Blume–Emery–Griffiths model on the ruby lattice, with J₁, J₂, K₁, h and D

The infinite ruby lattice has sites (−1,−1), (2,−1), (1,1), (3,1), (−1,2), (1,3), repeated with periods (5,0) and (0,5), with metric R² = x² + xy + y². Each site has a spin S = 0 or ±1, and H = Σ J SᵢSⱼ + Σ K Sᵢ²Sⱼ² + Σ D Sᵢ² − Σ h Sᵢ, counting each pair once, with couplings labelled by symmetry class.

class | R² | example | pairs per site
1 | 3 | (2,−1) to (1,1) | 1
2 | 4 | (1,1) to (3,1) | 1

Bound the ground-state energy per site, E₀, for (J₁, J₂, K₁, h, D) = (−20, 19, 16, 39, 14), (4, 1, 4, 3, 1), (3, 3, 2, 4, 2) and (3, 3, 2, 2, 1).

With spatial averages M = ⟨S⟩, Q = ⟨S²⟩, C = ⟨SᵢSⱼ⟩ and X = ⟨Sᵢ²Sⱼ²⟩, the energy per site is E = J₁C₁ + J₂C₂ + K₁X₁ − hM + DQ. An inequality that holds in every state of a small cluster can be averaged over all the cluster's symmetry images. That makes it a linear constraint on these moments in any configuration, periodic or not. Below, a, b, c, … are the values on a cluster's sites, in order, and brackets give the classes of their pairs. Each step adds a constraint that the last optimum violates, and minimizes E again. The steps were picked from a wider search, with the final certificate known.

For (−20, 19, 16, 39, 14), E = −39M + 14Q − 20C₁ + 19C₂ + 16X₁. Term by term, E ≥ −78 at the moments (M, Q, C₁, C₂, X₁) = (1, 0, 1, −1, 0).
On the site a (1,1), the integer N = a has ⟨N⟩ = M and ⟨N²⟩ = Q, so N(N−1) ≥ 0 gives L₁ = −M + Q ≥ 0. It was −1 at the last optimum; now linear programming gives E ≥ −64 at (1, 1, 1, −1, 0).
On (1,1), (3,1) [in class 2], (a+b−1)(a+b−2) ≥ 0 gives L₂ = 1 − 3M + Q + C₂ ≥ 0. It was −2; now E ≥ −39 at (0, 0, 1, −1, 0).
On the sites of L₂, (a+b)(a+b−1) ≥ 0 gives L₃ = −M + Q + C₂ ≥ 0. It was −1; now E ≥ −35 at (1/2, 1, 1, −1/2, 0).
On (2,−1), (1,1) [in class 1], −ab + a²b² ≥ 0 in all 3² states, so L₄ = −C₁ + X₁ ≥ 0. It was −1; now E ≥ −19 at (1/2, 1, 1, −1/2, 1).
On the sites of L₂, −a − b + ab ≥ −1 in all 3² states, so L₅ = 1 − 2M + C₂ ≥ 0. It was −1/2; now E ≥ −33/2 at (1/2, 1/2, 1, 0, 1).
On the sites of L₄, (b−a)(b−a−1) ≥ 0 gives L₆ = Q − C₁ ≥ 0. It was −1/2; now E ≥ −29/2 at (1/2, 1/2, 1/2, 0, 1/2).
On the equilateral triangle a (1,1), b (3,1), c (1,3) [all pairs in class 2], (a+b+c−1)(a+b+c−2) ≥ 0 gives L₇ = 2 − 9M + 3Q + 6C₂ ≥ 0. It was −1; now E ≥ −13 at (2/3, 2/3, 2/3, 1/3, 2/3).
The certificate is E + 13 = (11/2)L₁ + 16L₄ + 10L₅ + 4L₆ + (3/2)L₇, in which no term is negative. From above, a search of periodic cells suggests S = 0 where x − y ≡ 0 mod 3; otherwise S = +1 (18-site cell). Per cell SᵢSⱼ sums to 12 over 18 and 6 over 18 pairs, which matches the optimum, so E₀ = −13.
Relative to the ordering energy (a uniformly random configuration’s energy minus this one’s), 148/9 + 13 = 265/9, the gap went 221%, 173%, 88%, 75%, 20%, 12%, 5.1%, 0, and dropping one constraint reopens it to 44% (L₄), 3.4% (L₅), 4.5% (L₆) or 5.1% (L₇). Dropping just L₁ costs nothing. For general couplings the multipliers are (J₁ − 2J₂ + K₁ + h + D)/2 on L₁, K₁ on L₄, h − J₁ − J₂ − K₁ − D on L₅, −J₁ − K₁ on L₆ and (J₁ + 2J₂ + K₁ − h + D)/6 on L₇. Varying K₁ alone, the proof holds for 7 ≤ K₁ ≤ 20. Below 7 the structure is beaten by S = +1 everywhere, with moments (1, 1, 1, 1, 1). Above 20 it is beaten by S = 0 where x + y ≡ 2, 3 mod 5; otherwise S = +1 (6-site cell), with moments (2/3, 2/3, 1/3, 1/3, 1/3).

For (4, 1, 4, 3, 1), E = −3M + Q + 4C₁ + C₂ + 4X₁. With L₁ to L₇, E ≥ −5 at (1, 1, −1, 1, 0).
On the sites of L₄, (a+b)(a+b−1) ≥ 0 gives L₈ = −M + Q + C₁ ≥ 0. It was −1; now E ≥ −23/6 at (0, 1, −1, −5/6, 0).
On the sites of L₄, ab + a²b² ≥ 0 in all 3² states, so L₉ = C₁ + X₁ ≥ 0. It was −1; now E ≥ −1 at (1, 1, 0, 1, 0).
On the sites of L₄, (a+b−1)(a+b−2) ≥ 0 gives L₁₀ = 1 − 3M + Q + C₁ ≥ 0. It was −1; now E ≥ −5/6 at (7/12, 3/4, 0, 1/6, 0).
The certificate is E + 5/6 = (1/6)L₇ + (7/2)L₉ + (1/2)L₁₀ + (1/2)X₁. Take S = +1 where y ≡ 1, 4, 7, 8 mod 10; otherwise S = 0 (12-site cell). Per cell SᵢSⱼ sums to 0 over 12 and 2 over 12 pairs, and the moments are (1/2, 1/2, 0, 1/6, 0), so E₀ = −5/6.
Relative to the ordering energy, 22/9 + 5/6 = 59/18, the gap went 127%, 92%, 5.1%, 0, and dropping one constraint reopens it to 5.1% (L₇), 92% (L₉) or 5.1% (L₁₀). The simpler choice of S = +1 where y ≡ 2, 3 mod 5; otherwise S = 0 (6-site cell) has moments (1/3, 1/3, 0, 0, 0), so the certificate's nonzero term is L₁₀ = 1/3, and it lies (1/2)·(1/3) = 1/6 above the lower bound.

For (3, 3, 2, 4, 2), E = −4M + 2Q + 3C₁ + 3C₂ + 2X₁. With L₁ to L₁₀, E ≥ −5/3 at (−1/6, 5/6, −1, −1, 1).
On the sites of L₇, (a+b+c)(a+b+c−1) ≥ 0 gives L₁₁ = −M + Q + 2C₂ ≥ 0. It was −1; now E ≥ −1 at (1/3, 1, −2/3, −1/3, 2/3).
On the sites of L₄, −a² − b² + a²b² ≥ −1 in all 3² states, so L₁₂ = 1 − 2Q + X₁ ≥ 0. It was −1/3; now E ≥ −5/6 at (1/3, 2/3, −1/3, −1/6, 1/3).
The certificate is E + 5/6 = (1/6)L₇ + (3/2)L₈ + (3/2)L₉ + L₁₁ + (1/2)L₁₂. Take S = −1 where y ≡ 2, 3 mod 10; S = 0 for 6, 9; otherwise S = +1 (12-site cell). Per cell SᵢSⱼ sums to −4 over 12 and −2 over 12 pairs, which matches the optimum, so E₀ = −5/6.
Relative to the ordering energy, 20/9 + 5/6 = 55/18, the gap went 27%, 5.5%, 0, and dropping one constraint reopens it to 5.5% (L₇), 16% (L₈), 22% (L₉), 27% (L₁₁) or 5.5% (L₁₂). For general couplings the multipliers are (2K₁ + h + D − 2J₁ − J₂)/6 on L₇, (4J₁ + J₂ − 4K₁ − 2D)/2 on L₈, (4K₁ + 2D − 2J₁ − J₂)/2 on L₉, (2J₁ + 2J₂ − 2K₁ − h − D)/2 on L₁₁ and (2J₁ + J₂ − 2K₁ − 2D)/2 on L₁₂. Varying h alone, the proof holds for 3 ≤ h ≤ 6. Below 3 the structure is beaten by S = 0 at (3,1), (−1,4); S = −1 at (−1,−3), (1,−2), (1,1), (2,4); otherwise S = +1, with periods (5,0), (−5,10) (12-site cell), with moments (1/6, 5/6, −2/3, −1/3, 2/3). Above 6 it is beaten by S = +1 where y ≡ 1, 4, 7, 8 mod 10; otherwise S = 0 (12-site cell), with moments (1/2, 1/2, 0, 1/6, 0).

For (3, 3, 2, 2, 1), E = −2M + Q + 3C₁ + 3C₂ + 2X₁. With L₁ to L₁₂, E ≥ −3/2 at (0, 1, −1, −1/2, 1).
On the sites of L₇, ab + ac + bc ≥ −1 in all 3³ states, so L₁₃ = 1 + 3C₂ ≥ 0. It was −1/2; now E ≥ −7/6 at (1/6, 5/6, −2/3, −1/3, 2/3).
The certificate is E + 7/6 = (3/2)L₈ + (3/2)L₉ + (1/2)L₁₁ + (1/2)L₁₂ + (2/3)L₁₃. Take S = 0 at (3,1), (−1,4); S = −1 at (−1,−3), (1,−2), (1,1), (2,4); otherwise S = +1, with periods (5,0), (−5,10) (12-site cell). Per cell SᵢSⱼ sums to −8 over 12 and −4 over 12 pairs, which matches the optimum, so E₀ = −7/6.
Relative to the ordering energy, 14/9 + 7/6 = 49/18, the gap went 12%, 0, and dropping one constraint reopens it to 18% (L₈), 49% (L₉), 3.1% (L₁₁), 6.1% (L₁₂) or 12% (L₁₃). As M = 1/6 − (1/2)L₈ + (1/2)L₉ − (1/2)L₁₁ − (1/2)L₁₂ + (1/3)L₁₃, any configuration within ε of E₀ has 1/6 − ε ≤ M ≤ 1/6 + (1/2)ε.

The searches whose results were kept took 0.1 s.